A one-dimensional cluster A₂B₂ with contact forces

The real line holds two bosons A of mass 9 and two bosons B of mass 2. H = Σpᵢ²/2mᵢ + Σgᵢⱼδ(xᵢ − xⱼ) over six pairs (ħ = 1), where g(AA) = 0, g(AB) = −1 and g(BB) = 0. Is A₂B₂ stable, and where is the bottom E of its spectrum?

Decimal bounds, including those on the margin of stability, are rounded outwards (lower ones down, upper ones up). Percentages come from the printed bounds.

A pair of reduced mass μ has the cusp exp(−κ|x|), with κ = −μg: κ(AA) = 0 × 9/2 = 0, κ(AB) = 1 × 18/11 = 18/11 and κ(BB) = 0 × 1 = 0. So AB is bound at −½ × 18/11 × 1 = −9/11.

Hall–Post: the internal kinetic energy is the sum of the pairs' relative ones with weights (mᵢ + mⱼ)/22, and each weight divides that pair's energy. That gives E ≥ −4 × (9/11)/(1/2) = −72/11 ≥ −6.5455.

Barta: E is at least the least Hψ/ψ of any positive ψ. The product ψ of the six cusps cancels every δ, and decays in each gap at the rate a = Σκ of the pairs spanning it. With vᵢ = −∂ᵢ ln ψ/mᵢ, the four orderings up to reflection have
ordering | a | v | Hψ/ψ = −Σ½mv² | probability
AABB | 36/11, 72/11, 36/11 | −4/11, −4/11, 18/11, 18/11 | −72/121 − 72/121 − 324/121 − 324/121 = −72/11 | 1/5
ABAB | 36/11, 36/11, 36/11 | −4/11, 0, 0, 18/11 | −72/121 − 324/121 = −36/11 | 2/5
ABBA | 36/11, 36/11, 36/11 | −4/11, 0, 0, 4/11 | −72/121 − 72/121 = −144/121 | 1/5
BAAB | 36/11, 36/11, 36/11 | −18/11, 0, 0, 18/11 | −324/121 − 324/121 = −648/121 | 1/5
The least value, in AABB, proves E ≥ −72/11 ≥ −6.5455. The probabilities go as 1/Πa, halved for ABBA and BAAB with no separate mirror image, and averaging gives E ≤ −216/55 ≤ −3.9272.

The v need not be a gradient. Squaring ∂ᵢ + mᵢvᵢ proves E ≥ −max Σ½mv² whenever the separation speeds of two neighbours, before and after their exchange, add up to at least −2g: 0 for AA, 2 for AB and 0 for BB. The optimum rounds to this, with v reversed and negated in mirror images.
ordering | v | Σ½mv²
AABB | −0.3, −0.3, 1.34, 1.34 | 4.4012
ABAB | −0.6, −0.09, 0.27, 1.57 | 4.42105
ABBA | −0.7, 0, 0, 0.7 | 4.41
BAAB | −1.49, 0, 0, 1.49 | 4.4402
In AABB, for instance, AA has 2 × 0 = 0, AB has 1.64 + 0.36 = 2 with ABAB and BB has 2 × 0 = 0. Hence E ≥ −4.4402.

For an upper bound, let the rate in a gap depend freely on the two groups that it separates: a = 4.3 for A–AB₂, 3 for B–A₂B, 6 for A₂–B₂ and 4.3 for AB–AB.
ordering | probability | v | Σ½mv² | contacts Σga
AABB | 0.2576 | −43/90, −17/90, 1.5, 1.5 | 5.688 | −6
ABAB | 0.3594 | −43/90, 0, 13/90, 1.5 | 3.371 | −4.3 − 4.3 − 3 = −11.6
ABBA | 0.1254 | −43/90, 0, 0, 43/90 | 2.054 | −4.3 − 4.3 = −8.6
BAAB | 0.2576 | −1.5, −13/90, 13/90, 1.5 | 4.688 | −3 − 3 = −6
The unrounded entries give E ≤ −4.1968, and sums of 3, 8 and 24 such functions, with identical particles told apart and then symmetrized, give −4.2140, −4.2610 and −4.2671 (1.4 s).

Against E ≤ −4.2671, relative gaps are 53% for Hall–Post, 53% for Barta and 3.6% for the unrounded v, whose bound is −4.4192 (10 ms). Uncertified, the optimum's multipliers (and the trial state) give probability 0.313 (0.356) to ABAB, 0.324 (0.281) to AABB and 0.284 (0.257) to BAAB, the trial state's three likeliest orderings, while ⟨δ⟩ is 1.72 (2.08) for AA, 2.21 (2.13) for AB and 1.36 (1.35) for BB.

The same bound on the fragments gives thresholds of at least −2.0780 for B + A₂B, at least −1.6502 for A + AB₂, −18/11 for AB + AB and 0 for A₂ + B₂. So A₂B₂ is stable, by at least 2.1891, or about 51% of |E|.